Ising network of five spins with a uniform cavity mode

With Pauli matrices X, Y, Z, and no cut-off on the quanta, whose energy is the unit,
H = h + a†a + gV(a + a†), g = 0.5,
h = 0.25(Z₁ + Z₂ + Z₃ + Z₄ + Z₅) − 0.25(Z₁Z₂ + Z₁Z₄ + Z₂Z₃ + Z₂Z₅ + Z₃Z₄ + Z₃Z₅),
V = X₁ + X₂ + X₃ + X₄ + X₅.
Enclose the lowest energy E.

Bounds, which may include a small safety margin, are rounded outwards (lower ones down, upper ones up). Gaps come from the printed numbers.

h has the lowest level −2.750. With |A|² = A†A, dropping |a + gV|² leaves h − 0.25V² ≥ −6.473, where
V² = 5 + 2(X₁X₂ + X₁X₃ + X₁X₄ + X₁X₅ + X₂X₃ + X₂X₄ + X₂X₅ + X₃X₄ + X₃X₅ + X₄X₅).
The bound ignores the commutators
C = [h, V] = 0.5i(Y₁ + Y₂ + Y₃ + Y₄ + Y₅) − 0.5i(Y₁Z₂ + Z₁Y₂ + Y₁Z₄ + Z₁Y₄ + Y₂Z₃ + Z₂Y₃ + Y₂Z₅ + Z₂Y₅ + Y₃Z₄ + Z₃Y₄ + Y₃Z₅ + Z₃Y₅),
D = [V, C] = −Z₁ − Z₂ − Z₃ − Z₄ − Z₅ − 2(Y₁Y₂ − Z₁Z₂ + Y₁Y₄ − Z₁Z₄ + Y₂Y₃ − Z₂Z₃ + Y₂Y₅ − Z₂Z₅ + Y₃Y₄ − Z₃Z₄ + Y₃Y₅ − Z₃Z₅),
C†C = 4.25 − Z₁ − Z₄ − Z₅ − 1.5(Z₂ + Z₃) + 0.5(X₁X₂ + Y₁Y₂ + X₁X₄ + Y₁Y₄ + Z₁Z₅ + X₂X₃ + Z₂Z₃ + X₂X₅ + Z₂Z₅ + X₃X₄ + Y₃Y₄ + X₃X₅ + Z₃Z₅ + Z₄Z₅) + 1.5(Y₁Y₃ + Y₂Y₄) + Z₁Z₃ + Y₁Y₅ + Y₂Y₃ + Z₂Z₄ + Y₂Y₅ + Y₃Y₅ + Y₄Y₅ − 0.5(Y₁Y₂Z₃ + Z₁Y₂Y₃ + Y₁Y₂Z₄ + Y₁Z₂Y₄ + Y₁Y₂Z₅ + Z₁Y₂Y₅ + Y₁Z₃Y₄ + Z₁Y₃Y₄ + Y₁Y₃Z₅ + Y₁Z₃Y₅ + Y₁Z₄Y₅ + Z₁Y₄Y₅ + Y₂Y₃Z₄ + Z₂Y₃Y₄ + Y₂Y₄Z₅ + Z₂Y₄Y₅ + Y₃Y₄Z₅ + Y₃Z₄Y₅) − Y₁Z₂Y₃ − Z₁Y₂Y₄ − Y₁Z₂Y₅ − Y₁Y₃Z₄ − Y₂Z₃Y₄ − Y₂Y₃Z₅ − Y₂Z₃Y₅ − Z₂Y₃Y₅ − Z₃Y₄Y₅ + 0.5(Y₁Y₂Z₃Z₄ + Y₁Z₂Z₃Y₄ + Z₁Y₂Y₃Z₄ + Z₁Z₂Y₃Y₄ + Y₁Z₂Y₃Z₅ + Y₁Z₂Z₃Y₅ + Z₁Y₂Y₃Z₅ + Z₁Y₂Z₃Y₅ + Y₁Y₂Z₄Z₅ + Y₁Z₂Z₄Y₅ + Z₁Y₂Y₄Z₅ + Z₁Z₂Y₄Y₅ + Y₁Y₃Z₄Z₅ + Y₁Z₃Z₄Y₅ + Z₁Y₃Y₄Z₅ + Z₁Z₃Y₄Y₅ + Y₂Y₃Z₄Z₅ + Y₂Z₃Y₄Z₅ + Z₂Y₃Z₄Y₅ + Z₂Z₃Y₄Y₅) + Y₁Z₂Y₃Z₄ + Z₁Y₂Z₃Y₄.

Eigenstates have ⟨[H, Va]⟩ = ⟨(C − V)a − gV²⟩ = 0. Adding cg times this and its adjoint turns the square into |a + g(1 − c)V − gcC|², and leaves h − g²[(1 + c²)V² − c(1 − c)D + c²C†C]. Its lowest level, a lower bound on E for any c, is at least −6.453 at c = 0.02, −6.446 at 0.03, −6.438 at 0.05, −6.455 at 0.1 and −6.534 at 0.15 (near the best of eleven values tried, 20 ms in all). For c = 0.05 the operator is
h − 0.250625V² + 0.011875D − 0.000625C†C.

The adiabatic bound works with the coordinate q = (a + a†)/2 instead. The zero-point energy of an oscillator of frequency κ gives a†a ≥ (1 − κ²)q² − (1 − κ)/2, and what is left can be minimized at each q. The lowest level of h + qV is concave in q, so it lies above its chords, and its slope is at most 5 in size. At q = 0, ±0.4, …, ±3.2 it is at least −2.751, −3.226, −4.543, −6.306, −8.208, −10.156, −12.125, −14.105, −16.09. With κ = 0.05 the worst piece is −0.245 − 4.95q + 0.9975q² − 0.475, at q ≈ 2.481, so E ≥ −6.861. A finer and wider grid gives −6.861 at κ = 0.05, and a coherent state at q = 2.5 gives E ≤ −6.368.

Ritz gives −3.260 with 1 quantum, −3.840 with 2, −4.982 with 4, −6.062 with 8 and −6.3750 with 16. From below, E ≥ x if every 32×32 pivot Fₙ = h + n − x − (n + 1)g²VFₙ₊₁⁻¹V is positive, where a completed square shows Fₙ ≥ n/2 for large n. With that and Ritz at 42 quanta, E is in [−6.3765451, −6.3765450] (0.1 s). Relative to the shift from h's level (≈ 3.63) the gaps are 2.7% (square), 1.7% (commutator) and 13% (adiabatic).

uncertified means | h | V² | D | C†C
lowest level at c = 0 | −0.57 | 23.61 | 4.89 | 4.41
at c = 0.05 | −0.47 | 23.99 | 3.98 | 4.75
Ritz state, with ⟨a†a⟩ ≈ 6.1 | −0.28 | 24.51 | 2.19 | 7.89

As g varies, with the lower bounds on the left:
g | square | commutator (c) | adiabatic (κ) | E | coherent state
0.125 | −2.832 | −2.801 (0.25) | −2.801 (0.9) | [−2.781, −2.780] | −2.749
0.25 | −3.143 | −3.008 (0.25) | −3.001 (0.5) | [−2.910, −2.909] | −2.749
0.375 | −4.114 | −3.982 (0.15) | −4.253 (0.1) | [−3.813, −3.812] | −3.769
0.5 | −6.473 | −6.438 (0.05) | −6.861 (0.05) | [−6.377, −6.376] | −6.368
0.75 | −14.138 | −14.130 (0.02) | −14.611 (0) | [−14.112, −14.111] | −14.110
1 | −25.039 | −25.035 (0.01) | −25.527 (0) | [−25.027, −25.026] | −25.026